The fourth gap of the optical superlattice −6 cos 2x + 6 cos 6x

An atom on the infinite line has H = −d²/dx² + V with V = −6 cos 2x + 6 cos 6x, of period π, in recoil units. Bound the gap between bands 4 and 5.

Bounds are rounded outwards (lower ones down, upper ones up). Percentages, and bounds on the gap for this V, come from the printed numbers.

V is even, so by Floquet theory gap n lies between the levels aₙ and bₙ that grow out of cos nx and sin nx. Here they are a₄ and b₄, of period π. Subdividing the period proves V ≥ v = −9.24, against −12 from the amplitudes alone.

a₄ is the third level among 1, cos 2x, cos 4x, …, where
V × 1 = −6 cos 2x + 6 cos 6x
V cos 2x = −3 + 3 cos 8x
V cos 4x = −3 cos 6x + 3 cos 10x
V cos 6x = 3 − 3 cos 4x − 3 cos 8x + 3 cos 12x
Twice the mean of f(H − E)g, for f and g up to cos 6x, is the matrix

  [−2E, −6, 0, 6]
  [−6, 4 − E, 0, 0]
  [0, 0, 16 − E, −3]
  [6, 0, −3, 36 − E]

At E = 15.59 its pivots in Gaussian elimination (exact in sign) are −31.2, −10.4, 0.410 and −0.259. As three are negative, min–max gives a₄ < 15.59. On the omitted waves H − E ≥ q² + v − E, where q ≥ 8 is the wave number. So the Schur complement is at least the matrix minus Σ uuᵀ/(q² + v − E), with u each wave's column of couplings. For the lower bound take E = 15.46:

omitted | u | denominator
cos 8x | (0, 3, 0, −3) | 64 − 9.24 − 15.46 = 39.3
cos 10x | (0, 0, 3, 0) | 100 − 9.24 − 15.46 = 75.3
cos 12x | (0, 0, 0, 3) | 144 − 9.24 − 15.46 = 119.3

The entries that change are
(2, 2): −11.46 − 9/39.3 ≈ −11.689008
(2, 4): 0 + 9/39.3 ≈ 0.229008
(3, 3): 0.54 − 9/75.3 ≈ 0.420478
(4, 4): 20.54 − 9/39.3 − 9/119.3 ≈ 20.235552

The pivots become −30.9, −10.5, 0.420 and 0.0788. As only two are negative, a₄ ≥ 15.46.

b₄ is the second level among sin 2x, sin 4x, sin 6x, …, where
V sin 2x = −6 sin 4x + 3 sin 8x
V sin 4x = −6 sin 2x − 3 sin 6x + 3 sin 10x
V sin 6x = −3 sin 4x − 3 sin 8x + 3 sin 12x
V sin 8x = 3 sin 2x − 3 sin 6x − 3 sin 10x + 3 sin 14x
Up to sin 8x the matrix is

  [4 − E, −6, 0, 3]
  [−6, 16 − E, −3, 0]
  [0, −3, 36 − E, −3]
  [3, 0, −3, 64 − E]

At E = 18.01 its pivots are −14.0, 0.560, 1.91 and −7.59. As two are negative, b₄ < 18.01. For the lower bound take E = 17.9:

omitted | u | denominator
sin 10x | (0, 3, 0, −3) | 100 − 9.24 − 17.9 = 72.86
sin 12x | (0, 0, 3, 0) | 144 − 9.24 − 17.9 = 116.86
sin 14x | (0, 0, 0, 3) | 196 − 9.24 − 17.9 = 168.86

The entries that change are
(2, 2): −1.9 − 9/72.86 ≈ −2.02352
(2, 4): 0 + 9/72.86 ≈ 0.12352
(3, 3): 18.1 − 9/116.86 ≈ 18.02298
(4, 4): 46.1 − 9/72.86 − 9/168.86 ≈ 45.92318

The pivots become −13.9, 0.566, 2.13 and 4.43. As only one is negative, b₄ ≥ 17.9.

So 2.31 ≤ b₄ − a₄ ≤ 2.55. With other numbers of waves in each sector:

waves | a₄ | b₄ | uncertainty/gap | time
3 | [15.18, 16.01] | [17.88, 18.06] | 41% | 3 ms
4 | [15.46, 15.59] | [17.905, 18.002] | 9.3% | 3 ms
5 | [15.46, 15.59] | [17.9150, 17.9180] | 5.5% | 2 ms
6 | [15.4761, 15.4785] | [17.91526, 17.91538] | 0.10% | 2 ms
7 | [15.476287, 15.476343] | [17.915268, 17.915309] | 0.0040% | 2 ms
8 | [15.476288, 15.476337] | [17.91526971, 17.91527046] | 0.0020% | 2 ms
9 | [15.47629019, 15.47629081] | [17.91526973, 17.91526975] | 2.6×10⁻⁵% | 2 ms

The gap therefore lies in [2.43897892, 2.43897956].

Perturbatively, a₄ − b₄ is about twice the amplitude for scattering from wave number −4 to 4. Keeping only forward steps:
−4 → −2 → 0 → 2 → 4: (−3)×(−3)×(−3)×(−3)/(12×16×12) ≈ 0.0352
−4 → −2 → 4: (−3)×3/12 ≈ −0.750
−4 → 2 → 4: 3×(−3)/12 ≈ −0.750
Twice their sum is about −2.93, which is 1.20 times the true value.

Changing one amplitude:

amplitude of cos 6x | a₄ − b₄
−6 | [2.56, 2.57]
0 | [0.0660, 0.0661]
3 | [−1.28, −1.27]
6 | [−2.44, −2.43]
12 | [−3.96, −3.95]
18 | [−4.59, −4.58]

The change of sign proves that gap 4 closes for some amplitude between 0 and 3.